Ising model on the bcc lattice, with J₁, J₃, J₄, J₅, J₆ and J₇

The infinite bcc lattice consists of the integer points (x, y, z) with all three coordinates even or all odd, with metric R² = x² + y² + z². Each site has a spin σ = ±1, and H = Σ J σᵢσⱼ, counting each pair once, with couplings labelled by symmetry class.

class | R² | example | pairs per site
1 | 3 | (0,0,0) to (1,1,1) | 4
3 | 8 | (0,0,0) to (2,2,0) | 6
4 | 11 | (0,0,0) to (3,1,1) | 12
5 | 12 | (0,0,0) to (2,2,2) | 4
6 | 16 | (0,0,0) to (4,0,0) | 3
7 | 19 | (0,0,0) to (3,3,1) | 12

Bound the ground-state energy per site, E₀, for (J₁, J₃, J₄, J₅, J₆, J₇) = (3, −1, −1, −1, 1, −1), (12, 1, −1, 2, 2, −1), (−4, 1, 1, 1, −1, 1) and (3, 1, −1, 1, −1, −1).

With spatial averages C = ⟨σᵢσⱼ⟩, the energy per site is E = 4J₁C₁ + 6J₃C₃ + 12J₄C₄ + 4J₅C₅ + 3J₆C₆ + 12J₇C₇. An inequality that holds in every state of a small cluster can be averaged over all the cluster's symmetry images. That makes it a linear constraint on these moments in any configuration, periodic or not. Below, a, b, c, … are the values on a cluster's sites, in order, and brackets give the classes of their pairs. Each step adds a constraint that the last optimum violates, and minimizes E again. The steps were picked from a wider search, with the final certificate known.

For (3, −1, −1, −1, 1, −1), E = 12C₁ − 6C₃ − 12C₄ − 4C₅ + 3C₆ − 12C₇. Term by term, E ≥ −49 at the moments (C₁, C₃, C₄, C₅, C₆, C₇) = (−1, 1, 1, 1, −1, 1).
On the right triangle a (−2,0,0), b (0,2,0), c (1,1,1) [bc in class 1; ab in 3; ac in 4], ⟨(b+c−a)²⟩ = 3 + 2C₁ − 2C₃ − 2C₄ ≥ 1, as the sum is odd, so L₁ = 1 + C₁ − C₃ − C₄ ≥ 0. It was −2 at the last optimum; now linear programming gives E ≥ −37 at (−1, −1, 1, 1, −1, 1).
On the triangle a (0,−2,0), b (−2,0,0), c (1,1,3) [ab in 3; ac, bc in 7], (a+b−c)² ≥ 1 gives L₂ = 1 + C₃ − 2C₇ ≥ 0. It was −2; now E ≥ −25 at (−1, 1, −1, 1, −1, 1).
On (1,1,−1), (0,0,0), (3,3,1) [ab in 1; ac in 5; bc in 7], (a+b−c)² ≥ 1 gives L₃ = 1 + C₁ − C₅ − C₇ ≥ 0. It was −2, but (1, 1, 1, 1, −1, 1) still reaches −25.
On (0,0,0), (4,0,0), (1,3,1) [ac in 4; ab in 6; bc in 7], (a+b−c)² ≥ 1 gives L₄ = 1 − C₄ + C₆ − C₇ ≥ 0. It was −2; now E ≥ −19 at (1, 1, 1, 1, 1, 1).
The certificate is E + 19 = 9L₁ + 3L₂ + 3L₃ + 3L₄ + (1 − C₅), in which no term is negative. From above, a search of periodic cells suggests σ = +1 everywhere. Per cell 0 of 4, 0 of 6, 0 of 12, 0 of 4, 0 of 3 and 0 of 12 pairs are antiparallel, which matches the optimum, so E₀ = −19.
Relative to the ordering energy (a uniformly random configuration’s energy minus this one’s), 19, the gap went 158%, 95%, 32%, 32%, 0, and dropping one constraint reopens it to 84% (L₁), 21% (L₂), 32% (L₃) or 32% (L₄). For general couplings the multipliers are −4J₁ − 12J₃ − 3J₆ − 12J₇ on L₁, −4J₁ − 6J₃ − 3J₆ − 12J₇ on L₂, 8J₁ + 12J₃ + 3J₆ + 12J₇ on L₃, 3J₆ on L₄, 4J₁ + 12J₃ − 12J₄ + 12J₇ on (1 − C₄) and −8J₁ − 12J₃ − 4J₅ − 3J₆ − 12J₇ on (1 − C₅). Varying J₅ alone, the proof holds for J₅ ≤ −3/4.

For (12, 1, −1, 2, 2, −1), E = 48C₁ + 6C₃ − 12C₄ + 8C₅ + 6C₆ − 12C₇. With L₁ to L₄, E ≥ −74 at (−1, −1, 1, −1, 0, 0).
On (0,0,0), (1,1,1), (2,2,2) [ab, bc in 1; ac in 5], (a+b+c)² ≥ 1 gives L₅ = 1 + 2C₁ + C₅ ≥ 0. It was −2; now E ≥ −52 at (−1, −1, 1, 1, −1, −1).
On (−2,0,0), (1,1,1), (0,2,2) [bc in 1; ab in 4; ac in 5], (b+c−a)² ≥ 1 gives L₆ = 1 + C₁ − C₄ − C₅ ≥ 0. It was −2; now E ≥ −124/3 at (−2/3, −1, 0, 1/3, −1, 0).
On (0,0,0), (2,2,0), (1,1,1) [ac, bc in 1; ab in 3], (a+b+c)² ≥ 1 gives L₇ = 1 + 2C₁ + C₃ ≥ 0. It was −4/3; now E ≥ −36 at (−1/2, 0, 1/2, 0, 0, 1/2).
On a (0,0,0), b (1,1,1), c (−1,3,1), d (3,3,1), e (2,0,2), add these lines, whose means follow the arrows:
  ab + be → 2C₁
  ae − (bc + bd) → −C₃
  −(ac + de) → −2C₄
  cd → C₆
  −(ad + ce) → −2C₇
Over 2⁵ states the least sum is −2, so L₈ = 2 + 2C₁ − C₃ − 2C₄ + C₆ − 2C₇ ≥ 0. It was −1; now E ≥ −156/5 at (−1/5, −3/5, 1, −3/5, 1/5, 1/5).
On (0,0,0), (3,1,1), (1,3,1) [bc in 3; ab, ac in 4], (b+c−a)² ≥ 1 gives L₉ = 1 + C₃ − 2C₄ ≥ 0. It was −8/5; now E ≥ −92/3 at (−1/3, −1/3, 1/3, −1/3, −1/3, 1/3).
On the centred tetrahedron a (0,0,0), b (2,2,0), c (1,1,1), d (2,0,2), e (0,2,2) [ac, bc, cd, ce in 1; ab, ad, ae, bd, be, de in 3], ⟨(a+b+c+d+e)²⟩ = 5 + 8C₁ + 12C₃ ≥ 1, so L₁₀ = 1 + 2C₁ + 3C₃ ≥ 0. It was −2/3; now E ≥ −30 at (−1/2, 0, 1/2, 0, −1, −1/2).
The certificate is E + 30 = 8L₅ + 9L₇ + 6L₈ + L₁₀. Take σ = −1 only where 3x − z ≡ 0, 2 mod 8 (4-site cell). Per cell 12 of 16, 12 of 24, 20 of 48, 8 of 16, 8 of 12 and 20 of 48 pairs are antiparallel, and the moments are (−1/2, 0, 1/6, 0, −1/3, 1/6), so E₀ = −30.
Relative to the ordering energy, 30, the gap went 147%, 73%, 38%, 20%, 4.0%, 2.2%, 0, and dropping one constraint reopens it to 47% (L₅), 8.6% (L₇), 20% (L₈) or 2.2% (L₁₀). The simpler choice of σ = +1 only where z ≡ 0 mod 3 (3-site cell, C11b order) has moments (−1/3, 1/9, 1/9, −1/3, 5/9, 5/9), so the certificate's nonzero terms are L₇ = 4/9, L₈ = 4/9 and L₁₀ = 2/3, and it lies 9·(4/9) + 6·(4/9) + 2/3 = 22/3 above the lower bound.

For (−4, 1, 1, 1, −1, 1), E = −16C₁ + 6C₃ + 12C₄ + 4C₅ − 3C₆ + 12C₇. With L₁ to L₁₀, E ≥ −53 at (1, −1, −1, −1, 1, −1).
On (0,0,0), (3,3,1), (1,1,3) [ac in 4; bc in 5; ab in 7], (a+b+c)² ≥ 1 gives L₁₁ = 1 + C₄ + C₅ + C₇ ≥ 0. It was −2; now E ≥ −45 at (1, −1, −1, 1, 1, −1).
On a (1,−1,−1), b (−2,0,0), c (0,0,0), d (2,0,0), e (1,1,1) [ac, ad, ce, de in 1; bc, cd in a further class 2, with R² = 4; ae in 3; ab, be in 4; bd in 6], ⟨(a+b−c−d+e)²⟩ = 5 − 8C₁ + 2C₃ + 4C₄ − 2C₆ ≥ 1, so L₁₂ = 2 − 4C₁ + C₃ + 2C₄ − C₆ ≥ 0. It was −6; now E ≥ −45/2 at (5/8, −3/4, 1/8, −1/8, −1, −1).
On a (2,0,0), b (0,2,0), c (1,1,1), d (0,0,2), e (3,3,3), add:
  −(ac + bc + cd) → −3C₁
  ab + ad + bd → 3C₃
  −ce → −C₅
  ae + be + de → 3C₇
Over 2⁵ states the least sum is −2, so L₁₃ = 2 − 3C₁ + 3C₃ − C₅ + 3C₇ ≥ 0. It was −5; now E ≥ −55/3 at (1/3, 1, −1, 1, −1/3, −1).
On (0,0,0), (1,1,1), (3,3,1) [ab in 1; bc in 3; ac in 7], (a−b+c)² ≥ 1 gives L₁₄ = 1 − C₁ − C₃ + C₇ ≥ 0. It was −4/3; now E ≥ −501/29 at (−5/29, 9/29, −1, 25/29, 1, −25/29).
On a (0,0,0), b (2,0,0), c (0,2,0), d (−1,1,1), e (3,1,1) [ad, be, cd in 1; ab, ac in 2; bc in 3; ae, bd, ce in 4; de in 6], ⟨(a−b+c−d+e)²⟩ = 5 − 6C₁ − 2C₃ + 6C₄ − 2C₆ ≥ 1, so L₁₅ = 2 − 3C₁ − C₃ + 3C₄ − C₆ ≥ 0. It was −52/29; now E ≥ −427/27 at (7/27, 1/9, −1/27, −1/3, 1, −17/27).
On the sites of L₄, (b+c−a)² ≥ 1 gives L₁₆ = 1 − C₄ − C₆ + C₇ ≥ 0. It was −16/27; now E ≥ −47/3 at (1/3, 1/9, −1/9, −1/3, 5/9, −5/9).
The certificate is E + 47/3 = (35/6)L₁₁ + (11/6)L₁₂ + (11/6)L₁₃ + (5/12)L₁₄ + (11/12)L₁₅ + (1/4)L₁₆. Take σ = −1 only where z ≡ 0, 1, 2 mod 6 (6-site cell). Per cell 8 of 24, 16 of 36, 40 of 72, 16 of 24, 4 of 18 and 56 of 72 pairs are antiparallel, which matches the optimum, so E₀ = −47/3.
Relative to the ordering energy, 47/3, the gap went 238%, 187%, 44%, 17%, 10%, 0.95%, 0, and dropping one constraint reopens it to 60% (L₁₁), 15% (L₁₂), 44% (L₁₃), 3.9% (L₁₄), 10% (L₁₅) or 0.95% (L₁₆). As C₃ = 1/9 + (1/9)L₁₁ + (1/9)L₁₂ + (1/9)L₁₃ − (4/9)L₁₄ − (1/9)L₁₅, any configuration within ε of E₀ has 1/9 − (16/15)ε ≤ C₃ ≤ 1/9 + (2/33)ε.

For (3, 1, −1, 1, −1, −1), E = 12C₁ + 6C₃ − 12C₄ + 4C₅ − 3C₆ − 12C₇. With L₁ to L₁₆, E ≥ −21 at (−1/2, 0, 1/2, 0, 1, 1/2).
On (0,0,0), (4,0,0), (1,1,1) [ac in 1; bc in 4; ab in 6], (a−b+c)² ≥ 1 gives L₁₇ = 1 + C₁ − C₄ − C₆ ≥ 0. It was −1; now E ≥ −127/7 at (0, 1/7, 4/7, −1, 3/7, 4/7).
On the sites of L₁₁, (b+c−a)² ≥ 1 gives L₁₈ = 1 − C₄ + C₅ − C₇ ≥ 0. It was −8/7; now E ≥ −114/7 at (−11/28, −1/14, 9/28, −3/14, 2/7, 13/28).
On the sites of L₁₂, ⟨(a−b+c+d+e)²⟩ = 5 + 8C₁ + 2C₃ − 4C₄ − 2C₆ ≥ 1, so L₁₉ = 2 + 4C₁ + C₃ − 2C₄ − C₆ ≥ 0. It was −4/7; now E ≥ −15 at (−1/6, 0, 1/2, 0, 1/3, 1/2).
On a (1,−1,−1), b (−1,1,−1), c (0,0,0), d (2,2,0), e (−1,−1,1), f (1,1,1), g (2,0,2), k (0,2,2) [ac, bc, ce, cf, df, fg, fk in 1; ab, ae, af, be, bf, cd, cg, ck, dg, dk, ef, gk in 3; ad, ag, bd, bk, eg, ek in 4; ak, bg, de in 7], ⟨(a+2b+c−d+e−f−g−k)²⟩ = 11 + 12C₁ + 2C₃ − 16C₄ − 8C₇ ≥ 1, so L₂₀ = 5 + 6C₁ + C₃ − 8C₄ − 4C₇ ≥ 0. It was −2; now E ≥ −43/3 at (−1/3, 1/9, 1/9, −1/3, 5/9, 5/9).
The certificate is E + 43/3 = (10/3)L₂ + (2/3)L₁₇ + 4L₁₈ + (7/3)L₁₉ + (1/3)L₂₀. Take σ = +1 only where z ≡ 0 mod 3 (3-site cell, C11b order). Per cell 8 of 12, 8 of 18, 16 of 36, 8 of 12, 2 of 9 and 8 of 36 pairs are antiparallel, which matches the optimum, so E₀ = −43/3.
Relative to the ordering energy, 43/3, the gap went 47%, 27%, 14%, 4.7%, 0, and dropping one constraint reopens it to 20% (L₂), 1.9% (L₁₇), 16% (L₁₈), 3.3% (L₁₉) or 4.7% (L₂₀). For general couplings the multipliers are (J₁ + J₃ + 11J₄ − 2J₅ − 2J₆ − 17J₇)/3 on L₂, 2J₁ − 6J₃ + 6J₄ − 6J₇ on L₅, (2J₁ − 22J₃ + 10J₄ − 4J₅ − 10J₆ − 22J₇)/3 on L₁₇, 6J₃ + 4J₅ + 6J₇ − 2J₁ − 6J₄ on L₁₈, (22J₃ + 4J₅ + J₆ + 22J₇ − 2J₁ − 10J₄)/3 on L₁₉ and (J₁ − 5J₃ − J₄ − 2J₅ + J₆ − 5J₇)/3 on L₂₀. Varying J₅ alone, the proof holds for 0 ≤ J₅ ≤ 3/2.

The searches whose results were kept took 0.2 s, with candidate clusters and inequalities already listed.